A gap from dropping squares of the density: 6 electrons in 5 orbitals of the formamidinium ion

The formamidinium ion (CH₅N₂⁺, SMILES NC=[NH2+], with its heavy atoms numbered from the left). Bond lengths in Å: N1–C, C–N3 1.30; N1–H4 1.01. We keep 6 electrons in 5 localized RHF/6-31G orbitals, and freeze the other 18. Filled in the mean field: 1 = σ(N1–H4), 2 = π(N1–C), 3 = π(C–N3). Empty: 4 = π*(N1–C–N3), 5 = σ*(N1–H4).
H = Σ h_pq E_pq + ½ Σ (pq|rs) (E_pq E_rs − δ_qr E_ps), where E_pq = a†_p↑ a_q↑ + a†_p↓ a_q↓. It is defined by these rounded integrals, in millihartree, with h_pq = h_qp and (pq|rs) = (qp|rs) = (rs|pq). Any others are small, and are set to zero.
h11 = −3308, h22 = −2816, h33 = −2264, h44 = −2158, h55 = −2179, h15 = −312, h23 = −43, h24 = −217, h34 = 81
(11|11) = 771, (11|22) = 523, (11|33) = 226, (11|44) = 343, (11|55) = 681, (22|22) = 576, (22|33) = 261, (22|44) = 416, (22|55) = 467, (33|33) = 576, (33|44) = 416, (33|55) = 214, (44|44) = 514, (44|55) = 314, (55|55) = 674
(12|12) = 43, (13|13) = 1, (14|14) = 13, (15|15) = 169, (23|23) = 11, (24|24) = 94, (25|25) = 19, (34|34) = 94, (45|45) = 7
(11|15) = 60, (11|23) = −16, (11|24) = 121, (11|34) = −41, (22|15) = 122, (22|23) = −5, (22|24) = 99, (22|34) = −62, (33|15) = 16, (33|23) = −5, (33|24) = −62, (33|34) = 99, (44|15) = 64, (44|23) = 24, (44|24) = −46, (44|34) = −46, (55|15) = −2, (55|23) = −14, (55|24) = 103, (55|34) = −35
(12|13) = −5, (12|14) = 23, (12|25) = 24, (12|35) = −3, (12|45) = 14, (13|14) = −3, (13|25) = −3, (13|45) = −2, (14|25) = 13, (14|35) = −2, (14|45) = 8, (15|23) = −5, (15|24) = 44, (15|34) = −16, (23|24) = −23, (23|34) = −23, (24|34) = 5, (25|35) = −2, (25|45) = 11, (35|45) = −1

The aim is a proved window on the lowest singlet level of one symmetry, with a gap that comes from an operator below H whose levels can be written down. The exact low levels and their states were computed first, by diagonalization. No proof relies on them, but they were used to pose the problem, and help to choose the symmetry, where to start, which bounds to try or keep and when to stop. A ket such as |22ud0⟩ is the normalized, spin-adapted configuration with those occupations n1, n2, …, where u and d are single electrons that raise and lower the running spin by ½ (Condon–Shortley phases, creators in orbital order). Numbers are shown rounded, so 0.00 need not be exactly zero, and bounds are rounded outwards. Any number whose inputs aren't all shown comes from unrounded values, and a list of the lowest or largest may stop within a tie.

Setting up
Every term of H conserves the parity of n1 + n5. E₁ ≤ E₂ ≤ … are the levels of H on the 28 singlet configurations of 6 electrons with n1 + n5 even.
Measure energies from ⟨22200|H|22200⟩ = 2h11 + 2h22 + 2h33 + (11|11) + (22|22) + (33|33) + 4(11|22) + 4(11|33) + 4(22|33) − 2(12|12) − 2(13|13) − 2(23|23) = −2·3308 − 2·2816 − 2·2264 + 771 + 576 + 576 + 4·523 + 4·226 + 4·261 − 2·43 − 2 − 2·11 = −10923. The mean field of |22200⟩, F_pq = h_pq + Σ_r n_r [(pq|rr) − ½(pr|rq)], has F11 = −1083, F22 = −726, F33 = −726, F44 = −9, F55 = 357 and F23 = −80.
The lowest diagonal energies:
  |22200⟩ at 0
  ⟨22ud0|H|22ud0⟩ = F44 − F33 − (33|44) + 2(34|34) = −9 + 726 − 416 + 2·94 = 489 (π(C–N3) → π*)
  ⟨2u2d0|H|2u2d0⟩ = F44 − F22 − (22|44) + 2(24|24) = −9 + 726 − 416 + 2·94 = 489 (π(N1–C) → π*)
  ⟨2ud20|H|2ud20⟩ = 2F44 − F22 − F33 + (44|44) + (22|33) − 2(22|44) − 2(33|44) + (23|23) + (24|24) + (34|34) = −2·9 + 726 + 726 + 514 + 261 − 2·416 − 2·416 + 11 + 94 + 94 = 744 (π(N1–C) π(C–N3) → π*²)

A trial state for E₁
Let ψ be the normalized lowest state in a trial space of selected configurations, with the mean μ (an upper bound), the residual r = (H − μ)ψ and the variance σ² = |r|². Select |22200⟩. Then μ = 0.0 and σ² = 53900. Adding a configuration f, with residual r and Δ = H_ff − μ, should lower μ by the second-order gain √(Δ²/4 + r²) − Δ/2 ≈ r²/Δ. Each addition cancels its share of σ², but brings new residuals.
Candidates to add:
  |22020⟩ (π(C–N3)² → π*²): r = 94, Δ = 1048, gain 8.4, share 16%
  |20220⟩ (π(N1–C)² → π*²): r = 94, Δ = 1048, gain 8.4, share 16%
  |ud2ud⟩: r = −57, Δ = 1284.5, gain 2.5, share 6%
  |02202⟩ (σ² → σ*²): r = 169, Δ = 1939, gain 15, share 53%
Add |22020⟩, |20220⟩ and |02202⟩, the best three of these for μ. Then μ = −30.7 and σ² = 7170. If the first level is E and the second is at least β > μ, then ⟨(H − E)(H − β)⟩ ≥ 0 gives Temple's bound E ≥ μ − σ²/(β − μ), whose last term is the loss.

Dropping every square
For any occupations ν, put ρ_pp = n_p − ν_p and, for p < q, ρ_pq = E_pq + E_qp. With a and b running over these pairs, H = c + Σ u_a ρ_a + W, where W = ½ Σ (a|b) ρ_a ρ_b and u_pq = h_pq + Σ_r [ν_r (pq|rr) − ½(pr|rq)]. Any part of W with a positive definite matrix is a sum of squares and can be dropped, as in Onsager's argument.
Take ν from |22200⟩, so that u_pq = F_pq + ½ Σ_r (ν_r − 1)(pr|rq):
  u11 = −1083 + ½(771 + 43 + 1 − 13 − 169) = −766.5
  u22 = −726 + ½(43 + 576 + 11 − 94 − 19) = −467.5
  u33 = −726 + ½(1 + 11 + 576 − 94) = −479
  u44 = −9 + ½(13 + 94 + 94 − 514 − 7) = −169
  u55 = 357 + ½(169 + 19 − 7 − 674) = 110.5
  u15 = 0 + ½(60 + 24 − 8 + 2) = 39
  u24 = 0 + ½(23 + 99 − 23 + 46 − 11) = 67
  u34 = 0 + ½(−3 − 23 + 99 + 46 + 1) = 60
  u23 = −89
There W has the mean ½ Σ (pq|pq)⟨ρ_pq²⟩ = 13 + 169 + 94 + 19 + 94 = 389, so c = −389. The rounded matrix (a|b) is positive definite, by an exact check, once 1 is added to each (pq|pq) with p < q. As ρ_pq² ≤ 4, this shows that W ≥ −½·1·4·10 = −20. That leaves the one-electron operator 3017 + Σ u_pq E_pq. Rotating the orbitals within each symmetry to diagonalize u turns its diagonal into −768.2, −384.3, −581.9, −149.3 and 112.2. The lowest fillings in this sector:
  22200, one singlet: 3017 − 2·768.2 − 2·384.3 − 2·581.9 = −451.8
  21210, one singlet: −451.85 + 384.3 − 149.31 = −216.9
  22110, one singlet: −451.85 + 581.89 − 149.3 = −19.3
So E₁ ≥ −452 and E₂ ≥ −217. With β = −217, which isn't above μ, there's no bound yet.

Keeping squares within bonds
To keep more, split the orbitals into pieces, and keep back from W some squares within single pieces. Borrow ½ε ρ_pq² for each pair across pieces, with ε the least whole number that makes the rest positive definite given Σ ρ_pp = 0. For such a pair u ρ_pq − ½ε ρ_pq² ≥ −(|u| + ε) m, where m can be n_p + n_q, 2 or 4 − n_p − n_q, and we take these for ν_p + ν_q below, at and above 2. What remains is a sum of independent pieces, whose levels add.
The pieces are (1,5), (2,4) and orbital 3. With nothing kept, ε = 1 and level 2 is β = −322, with three electrons in (2,4) and one electron in orbital 3. Each round scans a grid of multiples for each square, and a grid of changes to all of them at once. Each row is the best of one scan.
Changing these multiples of squares, with any others as they were (a negative one is borrowed):
  45(ρ15 − 0.2(ρ55 − ρ11))²: ε = 1, β = −234
  5(ρ24 − 0.8(ρ44 − ρ22))²: ε = 1, β = −305
  −100(ρ11 + ρ55)²: ε = 1, β = −322
  10(ρ22 + ρ44)²: ε = 1, β = −314
  10ρ33²: ε = 1, β = −314
  5(ρ15 − 0.2(ρ55 − ρ11))² and 5(ρ24 − 0.8(ρ44 − ρ22))²: ε = 1, β = −295
Keep 45(ρ15 − 0.2(ρ55 − ρ11))². Level 2 then has three electrons in (2,4) and one electron in orbital 3.
Changing these multiples of squares:
  40(ρ15 − 0.2(ρ55 − ρ11))²: ε = 1, β = −244
  5(ρ24 − 0.8(ρ44 − ρ22))²: ε = 6, β = −273
  −100(ρ11 + ρ55)²: ε = 1, β = −234
  −10(ρ22 + ρ44)²: ε = 1, β = −244
  10ρ33²: ε = 1, β = −226
  50(ρ15 − 0.2(ρ55 − ρ11))², 5(ρ24 − 0.8(ρ44 − ρ22))², −25(ρ11 + ρ55)², −25(ρ22 + ρ44)² and −25ρ33²: ε = 5, β = −303
Keep 10ρ33². Level 2 then has the second singlet of (2,4). Another round finds nothing worth keeping.
Keeping 45(ρ15 − 0.2(ρ55 − ρ11))² + 10ρ33², an exact check allows ε = 1. The pairs across pieces take c to −517 and the u_pp to −764.5, −376.5, −388, −170 and 109.5. Each piece's levels, for 0, 1, 2, … electrons:
  (1,5): 1536; 811, 1700; singlets 84, 1062, 1872 and triplet 881; 156, 1045; 226
  (2,4): 753; 357, 603; singlets −40, 206.5, 453 and triplet 206.5; −190, 56; −340
  orbital 3: 816; 398; 0
The lowest sums that can be a singlet:
  nothing excited: −517 + 84.5 − 39.7 + 0 = −472.2
  the second singlet of (2,4): −517 + 84.49 + 206.5 + 0 = −226.01
  three electrons in (2,4) and one electron in orbital 3: −517 + 84.486 − 189.834 + 398 = −224.35
So E₁ ≥ −473 and E₂ ≥ −227. With β = −227, which isn't above μ, there's no bound yet.

Keeping the Coulomb terms
For a diagonal bound, keep back C = ½κ Σ (pp|qq) ρ_pp ρ_qq − ½η Σ ρ_pp² from W, and borrow ½ε ρ_pq² for each p < q, with ε large enough that the rest is positive definite given Σ ρ_pp = 0. Since ρ_pq is at most m = 2 − |n_p + n_q − 2| in size, H is at least the diagonal B = c + Σ u_pp ρ_pp + C − Σ |u_pq| m − ½ε Σ m². Scan 21 pairs of κ and η. With β for level 2 of B, these rows have the best pair and some others:
  κ = 0 and η = 0: ε = 1, β = −460.5
  κ = 0.5 and η = 0: ε = 87, β = −1170
  κ = 0.8 and η = 0: ε = 428.5, β = −5432
  κ = 1 and η = 5: ε = 8476.5, β = −118083.5
  κ = 1 and η = 10: ε = 4183, β = −57984.5
  κ = 1 and η = 20: ε = 2037, β = −27960.5
  κ = 1 and η = 40: ε = 965.5, β = −12999.5
With κ = 0 and η = 0, an exact check allows ε = 1, and B is lowest in this sector for these occupations:
  22200, one singlet: −389 + 0 + 0 − 332 − 12 = −733
  21210, one singlet: −389 + 298.5 + 0 − 361 − 9 = −460.5
  22110, one singlet: −389 + 310 + 0 − 354 − 9 = −442
So E₁ ≥ −733 and E₂ ≥ −461. With β = −461, which isn't above μ, there's no bound yet.

Giving the squares back to the lowest configurations
On |22200⟩, |2u2d0⟩, |22ud0⟩, |20220⟩, |2ud20⟩, |22020⟩ and |u220d⟩, B is −733, −460.5, −442, −194, −172.5, −157 and 147, whereas H_ff is 0, 489, 489, 1048, 744, 1048 and 1097. On the rest, B ≥ 411. Of six such sets of lowest configurations that were tried, this one best combines a wide gap with a small matrix.
Let i and j run over a model space, and on the span of the other configurations let H be at least a diagonal matrix with entries b_f > e. Completing the square in their amplitudes folds them into the effective Hamiltonian M_ij = H_ij − Σ_f H_if H_fj/(b_f − e) (Löwdin's partitioning). As H − e has no more negative eigenvalues than M − e, and M falls as e rises, level k is at least the lesser of e and M's k-th eigenvalue.
Fold into |22200⟩, |2u2d0⟩, |22ud0⟩, |20220⟩, |2ud20⟩, |22020⟩ and |u220d⟩, with b_f = B_f and e = 280. This e is a round value near the best one, which was found numerically. The largest terms:
  |u2udd⟩: couplings −24, 2.4, 49, 0, −54, −28, 4.9; H_ff = 1449, b_f − e = 150
  |u202d⟩: couplings 0, 0, −30, 0, −7, 124, 94; H_ff = 2116, b_f − e = 443
  |uu2dd⟩: couplings 54, −51, 2.4, 76, 20, 0, −7.3; H_ff = 1479.5, b_f − e = 131.5
  |ud2ud⟩: couplings −57, 52, −5.7, −16, −8.5, 0, 21; H_ff = 1284.5, b_f − e = 131.5
  |u022d⟩: couplings 0, 75, 0, −141, −7, 0, 94; H_ff = 2181, b_f − e = 406
  |02202⟩: couplings 169, 0, 0, 0, 0, 0, −88; H_ff = 1939, b_f − e = 741
  |0u2d2⟩: couplings 0, 169, 0, 0, 0, 0, 75; H_ff = 2464, b_f − e = 1013.5
Then:
  M11 = 0 − 169²/741 − 57²/131.5 − 54²/131.5 − … = −94
  M22 = 489 − 169²/1013.5 − 52²/131.5 − 51²/131.5 − … = 401
  M33 = 489 − 169²/1032 − 49²/150 − 40²/150 − … = 424
  M44 = 1048 − 141²/406 − 76²/131.5 − 169²/1280 − … = 926
  M24 = −205 + 51·76/131.5 + 75·141/406 + 52·16/131.5 + … = −140
M's lower triangle:
  |22200⟩: −94
  |2u2d0⟩: 44, 401
  |22ud0⟩: 9, 69.8, 424
  |20220⟩: 54, −140, 29, 926
  |2ud20⟩: −29, −25, −21, −60, 695
  |22020⟩: 88, 34, −185, 11, −55, 984
  |u220d⟩: 37, 37, −22, 40, 8, −25, 1027
Its lowest eigenvalues are −110, 282, 443, 690 and 959. So E₂ ≥ 280. With β = 280, E₁ ≥ −30.7 − 7170/311 = −53.8.

Improving the trial state for E₁
Candidates to add:
  |22ud0⟩: r = 0.0853·205 − 0.085·33 = 14.7, Δ = 520, gain 0.42, share 3%
  |2u2d0⟩: r = 0.0853·205 − 0.085·33 = 14.7, Δ = 520, gain 0.42, share 3%
  |u2udd⟩: r = −0.989·24.25 + 0.085·27.7 + 0.085·27.7 = −19.3, Δ = 1480, gain 0.25, share 5%
  |u2dud⟩: r = 0.989·18 − 0.085·12 − 0.085·12 = 15.8, Δ = 1220, gain 0.20, share 3%
  |uu2dd⟩ (σ π(N1–C) → π* σ*): r = 0.989·54 − 0.085·76 − 0.085·76 = 40, Δ = 1510, gain 1.1, share 22%
  |ud2ud⟩: r = −0.989·57 + 0.085·16 + 0.085·16 = −53.7, Δ = 1315, gain 2.2, share 40%
  |02022⟩: r = −0.085·169 − 0.085·94 = −22.4, Δ = 2960, gain 0.17, share 7%
  |00222⟩: r = −0.085·169 − 0.085·94 = −22, Δ = 3090, gain 0.16, share 7%
Add all but |22ud0⟩, |u2udd⟩ and |u2dud⟩, the best five of these for the window. Then μ = −34.6 and σ² = 1720. So E₁ ≥ −34.6 − 1720/315 = −40.1. Choosing by gain gives μ = −34.8, σ² = 2470, E₁ ≥ −42.7. Choosing by share gives μ = −34.27, σ² = 1800, E₁ ≥ −40.0. From here, aim for a window of at most 1 on E₁.
The largest |r| are 21 on |u2udd⟩, 18 on |u2dud⟩ and 16 on |u022d⟩. Totals above each cut:
  above 20: one configuration, gain 0.30, share 26%
  above 10: seven configurations, gain 1.2, share 97%
  above 2: 10 configurations, gain 1.3, share 99.3%
This step's goal is to bring the window on E₁ below 0.92. Of the cuts on |r| that were tried (20 and 10), take the highest that meets the goal. Add all above 10, which takes the trial space from nine to 16 configurations. Then μ = −35.90 and σ² = 162. So E₁ ≥ −35.898 − 162/316 = −36.42.

Result
So E₁ lies in [−36.42, −35.89], a window of 0.53. Diagonalization gives E₁ = −35.998 and E₂ = 318 (computed).
Temple's loss with each β, for the states with σ² = 7170 and 162:
  no squares kept, β = −217: no bound
  squares within bonds, β = −227: no bound
  Coulomb terms, β = −461: no bound
  folding, β = 280: 23 and 0.51
  the exact E₂, β = 318: 21 and 0.46

A second case: one C–N σ bond and one N–H σ bond of the formamidinium ion with the three bonds at C each 24° out of plane

The formamidinium ion (CH₅N₂⁺, SMILES NC=[NH2+], with its heavy atoms numbered from the left), with the three bonds at C each 24° out of plane. Bond lengths in Å: C–N3 1.30; N3–H7 1.01. We keep 4 electrons in 4 localized RHF/6-31G* orbitals, and freeze the other 20. Filled in the mean field: 1 = σ(C–N3), 2 = σ(N3–H7). Empty: 3 = σ*(N3–H7), 4 = σ*(C–N3).
Now H has these integrals:
h11 = −3042, h22 = −2823, h33 = −1707, h44 = −1693, h12 = −199, h13 = −28, h14 = 263, h23 = −294, h24 = 49, h34 = 39
(11|11) = 829, (11|22) = 487, (11|33) = 445, (11|44) = 721, (22|22) = 784, (22|33) = 684, (22|44) = 475, (33|33) = 673, (33|44) = 434, (44|44) = 696
(12|12) = 20, (13|13) = 20, (14|14) = 161, (23|23) = 166, (24|24) = 24, (34|34) = 19
(11|12) = 12, (11|13) = −15, (11|14) = −50, (11|23) = 124, (11|24) = −35, (11|34) = 8, (22|12) = 28, (22|13) = 28, (22|14) = −114, (22|23) = 62, (22|24) = 5, (22|34) = 3, (33|12) = 15, (33|13) = 21, (33|14) = −104, (33|23) = −1, (33|24) = 8, (33|34) = 5, (44|12) = 6, (44|13) = −12, (44|14) = −26, (44|23) = 122, (44|24) = −26, (44|34) = 11
(12|13) = 17, (12|14) = −15, (12|23) = 13, (12|24) = −15, (12|34) = −14, (13|14) = −1, (13|23) = −7, (13|24) = −12, (13|34) = −16, (14|23) = −52, (14|24) = −9, (14|34) = −10, (23|24) = −4, (23|34) = 11, (24|34) = 17

The aim is a proved window on the lowest singlet level, with a gap that comes from an operator below H whose levels can be written down. Again the exact levels and states were used to pose the problem, and help to choose where to start, which bounds to try or keep and when to stop.

Setting up
E₁ ≤ E₂ ≤ … are the levels of H on the 20 singlet configurations of 4 electrons.
Measure energies from ⟨2200|H|2200⟩ = 2h11 + 2h22 + (11|11) + (22|22) + 4(11|22) − 2(12|12) = −2·3042 − 2·2823 + 829 + 784 + 4·487 − 2·20 = −8209. The mean field of |2200⟩ has F11 = −1259, F22 = −1085, F33 = 365, F44 = 514, F12 = −159 and F34 = 66, with the rest at most 1 in size.
The lowest diagonal energies:
  |2200⟩ at 0
  ⟨2ud0|H|2ud0⟩ = F33 − F22 − (22|33) + 2(23|23) = 365 + 1085 − 684 + 2·166 = 1098 (σ(N3–H7) → σ*(N3–H7))
  ⟨2u0d|H|2u0d⟩ = F44 − F22 − (22|44) + 2(24|24) = 514 + 1085 − 475 + 2·24 = 1172 (σ(N3–H7) → σ*(C–N3))
  |u2d0⟩ at 1219, |u20d⟩ at 1374

A trial state for E₁
Select |2200⟩. Then μ = 0.0 and σ² = 63600.
Candidates to add:
  |2020⟩ (σ(N3–H7)² → σ*(N3–H7)²): r = 166, Δ = 1953, gain 14, share 43%
  |uudd⟩: r = −69.3, Δ = 2336.5, gain 2.05, share 8%
  |udud⟩: r = 64, Δ = 2043.5, gain 2.0, share 6%
  |0202⟩ (σ(C–N3)² → σ*(C–N3)²): r = 161, Δ = 2509, gain 10, share 41%
Add |2020⟩ and |0202⟩, the best two of these for μ. Then μ = −24.17 and σ² = 9750.

Dropping every square
Take ν from |2200⟩, so that u_pq = F_pq + ½ Σ_r (ν_r − 1)(pr|rq):
  u11 = −1259 + ½(829 + 20 − 20 − 161) = −925
  u22 = −1085 + ½(20 + 784 − 166 − 24) = −778
  u33 = 365 + ½(20 + 166 − 673 − 19) = 112
  u44 = 514 + ½(161 + 24 − 19 − 696) = 249
  u12 = −159 + ½(12 + 28 + 7 + 9) = −131
  u23 = −1 + ½(17 + 62 + 1 − 17) = 30.5
  u13 = −6.5, u14 = −11.5, u24 = 1.5, u34 = 55.5
There W has the mean ½ Σ (pq|pq)⟨ρ_pq²⟩ = 20 + 161 + 166 + 24 = 371, so c = −371. The matrix (a|b) is positive definite, by an exact check, so W ≥ 0. That leaves the one-electron operator 3035 + Σ u_pq E_pq. Rotating the orbitals to diagonalize u turns its diagonal into −1001.9, −702.4, 93.3 and 269.0. The lowest fillings in this sector:
  2200, one singlet: 3035 − 2·1001.87 − 2·702.4 = −373.5
  2110, one singlet: −373.5 + 702.4 + 93.3 = 422.2
  2101, one singlet: −373.53 + 702.4 + 268.97 = 597.8
So E₁ ≥ −374 and E₂ ≥ 422. With β = 422, E₁ ≥ −24.17 − 9750/446 = −46.1.

Keeping squares within bonds
The pieces are (1,4) and (2,3). With nothing kept, ε = 0 and level 2 is β = 316, with the second singlet of (2,3).
Changing these multiples of squares:
  45(ρ14 + 0.1(ρ44 − ρ11))²: ε = 2, β = 390
  45(ρ23 − 0.2(ρ33 − ρ22))²: ε = 2, β = 488
  −100(ρ11 + ρ44)²: ε = 0, β = 316
  40(ρ14 + 0.1(ρ44 − ρ11))², 40(ρ23 − 0.2(ρ33 − ρ22))² and −25(ρ11 + ρ44)²: ε = 1, β = 504
Keep 40(ρ14 + 0.1(ρ44 − ρ11))², 40(ρ23 − 0.2(ρ33 − ρ22))² and −25(ρ11 + ρ44)². Level 2 then has three electrons in (1,4) and one electron in (2,3). Another round finds nothing worth keeping.
Keeping 40(ρ14 + 0.1(ρ44 − ρ11))² + 40(ρ23 − 0.2(ρ33 − ρ22))² − 25(ρ11 + ρ44)², an exact check allows ε = 1. The pairs across pieces take c to −391 and the u_pp to −793, −646, 55.5 and 192.5. Each piece's levels, for 0, 1, 2, … electrons:
  (1,4): 1488; 808, 1797; singlets 77, 1147, 2061 and triplet 987; 208, 1197; 287
  (2,3): 1298; 688, 1402; singlets 75, 868, 1514 and triplet 708; 97, 811; 117
The lowest sums that can be a singlet:
  nothing excited: −391 + 76.7 + 75 = −239.3
  three electrons in (1,4) and one electron in (2,3): −391 + 207.9 + 687.6 = 504.5
  one electron in (1,4) and three electrons in (2,3): −391 + 808.4 + 97.1 = 514.5
So E₁ ≥ −240 and E₂ ≥ 504. With β = 504, E₁ ≥ −24.17 − 9750/528 = −42.7.
Keeping the Coulomb terms was also tried, but no try beats the β = 240.5 of a diagonal bound without them (computed), so it isn't used. Treating the lowest few configurations exactly was also tried, and gives β = 889 in the best try (computed), but the simpler bounds above are kept.

Improving the trial state for E₁
Candidates to add:
  |2002⟩: r = 0.995·24 − 0.083·19 − 0.063·20 = 21, Δ = 2850, gain 0.15, share 5%
  |ud20⟩: r = 0.0835·212.1 + 0.995·9.9 = 27.56, Δ = 2206, gain 0.34, share 8%
  |uudd⟩ (σ(C–N3) σ(N3–H7) → σ*(N3–H7) σ*(C–N3)): r = −0.995·69 + 0.083·90 + 0.063·90 = −56, Δ = 2361, gain 1.3, share 32%
  |udud⟩: r = 0.995·64 − 0.083·24 − 0.063·24 = 60, Δ = 2068, gain 1.7, share 37%
  |ud02⟩: r = 0.063·212 + 0.995·13 = 26, Δ = 2392, gain 0.28, share 7%
  |0022⟩: r = −0.083·161 − 0.063·166 = −24, Δ = 4500, gain 0.13, share 6%
Add all but |2002⟩ and |ud02⟩, the best four of these for the window. Then μ = −27.38 and σ² = 1620. So E₁ ≥ −27.379 − 1617/531 = −30.43. Choosing by gain gives μ = −27.449, σ² = 1880, E₁ ≥ −30.99.

Result
The states that were shown but not kept give E₁ ≤ −27.44. So E₁ lies in [−30.43, −27.44], a window of 2.99. Diagonalization gives E₁ = −28.043 and E₂ = 930 (computed).
Temple's loss with each β, for the states with σ² = 9750 and 1620:
  no squares kept, β = 422: 22 and 3.6
  squares within bonds, β = 504: 18 and 3.0
  the exact E₂, β = 930: 10 and 1.7